⁵⁹Ni in the p3/2–f5/2–p1/2–g9/2 shell model with pairing and quadrupole forces

⁵⁹Ni is modelled as three neutrons outside an inert ⁵⁶Ni core, in the finite basis of the orbits 1p3/2, 0f5/2, 1p1/2 and 0g9/2 at ε = 0, 0.8, 1.1 and 3.5 MeV. They interact only through pairing of time-reversed states, with G = 0.3 MeV (so that a J = 0 pair in one orbit gains (j + ½)G), and the force −0.1 MeV·(r₁r₂/b²)² P₂(cos θ₁₂) between distinct nucleons, for oscillator orbitals of length b. Bound the ground-state energy E, the lowest of 163 levels.

After allowing for any numerical error, bounds are rounded outwards (lower ones down, upper ones up). Gaps come from the printed numbers.

Some diagonal elements of the interaction V, in MeV:
p3/2–p3/2, J = 0, 2: −1.00, 0.24
p3/2–f5/2, J = 1…4: −0.30, −0.01, 0.31, −0.08
p3/2–p1/2, J = 1, 2: 0.41, 0.08
f5/2–f5/2, J = 0, 2, 4: −1.36, −0.05, 0.23
f5/2–p1/2, J = 2, 3: −0.06, 0.28
p1/2–p1/2, J = 0: −0.30
Between J = 0 pairs in p3/2, f5/2, p1/2, g9/2, V ≈ [−1.00, −0.83, −1.00, −0.95; −0.83, −1.36, −1.00, −1.16; −1.00, −1.00, −0.30, −0.67; −0.95, −1.16, −0.67, −2.23].

Average over all determinants of (p3/2)³. Pair counts times means of the unrounded V are 3·0.035 for p3/2–p3/2. With Σε = 0, this centroid gives E ≤ 0.11.

H is the sum over 3 pairs of V + (ε₁ + ε₂)/2, whose lowest eigenvalues are at least −2.917 (J = 0⁺), −0.191 (J = 2⁺), 0.024 (J = 0⁺) and 0.099 (J = 1⁺). So E ≥ 3·(−2.917) ≥ −8.76. By Sasaki's bound one pair state holds at most (3 − 1)/2 = one pair, so filling the multiplets gives E ≥ 1·(−2.917) + 2·(−0.191) ≥ −3.30.

Minimizing ⟨H⟩ over two-body density matrices that obey necessary conditions gives a lower bound. Coupled to good angular momentum, the matrix has 65 entries. D, Q and G require ⟨O†O⟩ ≥ 0 for O = aa, a†a† and a†a, and T1 and T2 require ⟨O†O + OO†⟩ ≥ 0 for a†a†a† and a†a†a, in blocks labelled by the rank and parity of O. Where a row's optimum clearly violates a block not yet imposed, one is named.
conditions | blocks, largest size | E ≥ | gap | violated eigenvalue | time
D | 13, 6 | −8.75 | 179% | G(1⁺): −0.30 | 20 ms
DQ | 26, 6 | −8.75 | 179% | G(1⁺): −0.30 | 40 ms
DG | 29, 9 | −2.94 | 40% | T2(3/2⁻): −0.016 | 60 ms
DQG | 42, 9 | −2.94 | 40% | T2(3/2⁻): −0.016 | 70 ms
+T1 | 63, 16 | −2.94 | 40% | T2(3/2⁻): −0.016 | 0.2 s
+T2 | 88, 50 | −2.88 | 39% | – | 0.9 s
From above, Hartree–Fock (0.1 s) gives 0.05 and diagonalization in the better parity sector (87 states, 20 ms) gives −1.26. So −2.88 ≤ E ≤ −1.26 MeV, with the lower bound from the +T2 row, whose own certificate isn't printed. Gaps to that upper bound are shares of 4.19 MeV, the depth of V's lowest eigenvalue.

In the trial state, the DQG certificate's squares make up its gap of 1.68 MeV (G 94%, D 6%). Of its 16 G blocks, these matter most. Listed, from unrounded values, are the lowest eigenvalue at the DQ optimum, the MeV lost if the block is dropped, its squares' value in the trial state, and the main transitions in its leading square.
block | eigenvalue | loss | value | transitions
(1⁺) | −0.30 | 0.33 | 0.81 | 81% g9/2→g9/2, 7% f5/2→f5/2, 5% p3/2→p3/2
(3⁺) | −0.30 | 0.019 | 0.52 | 98% g9/2→g9/2
(2⁺) | −0.26 | 0.0063 | 0.13 | 53% f5/2→p3/2, 22% p3/2→f5/2, 9% f5/2→p1/2

The orbits' occupations (uncertified), and the number of pairs in the fullest J = 0 state, with I the total spin:
optimum | p3/2 | f5/2 | p1/2 | g9/2 | pairs | ⟨I²⟩
DQ | 1.19 | 0.97 | 0.45 | 0.39 | 3.00 | −23.0
DQG | 1.50 | 1.01 | 0.32 | 0.18 | 1.35 | 0.0
+T1 | 1.50 | 1.01 | 0.32 | 0.18 | 1.35 | 0.0
+T2 | 1.51 | 1.01 | 0.31 | 0.17 | 1.35 | 0.0
Hartree–Fock | 2.89 | 0.08 | 0.03 | 0 | 0.48 | 4.3
diagonalization | 1.72 | 0.93 | 0.24 | 0.11 | 0.81 | 3.8
The +T2 optimum is still no state, as an odd number of nucleons has ⟨I²⟩ ≥ 3/4.

Neighbouring nuclei, with the same H, have these two lower bounds and upper bound:
nucleus | DQG | +T2 | E ≤
⁵⁸Ni | −2.26 | −2.26 | −2.25
⁵⁹Ni | −2.94 | −2.88 | −1.26
⁶⁰Ni | −3.42 | −3.22 | −3.14
⁶¹Ni | −3.71 | −3.22 | −1.32
Removing a neutron from ⁵⁹Ni changes E by −1.00 to 0.63 MeV. E(⁵⁸Ni) + E(⁶⁰Ni) − 2E(⁵⁹Ni) is between −2.96 and 0.37, which leaves its sign open.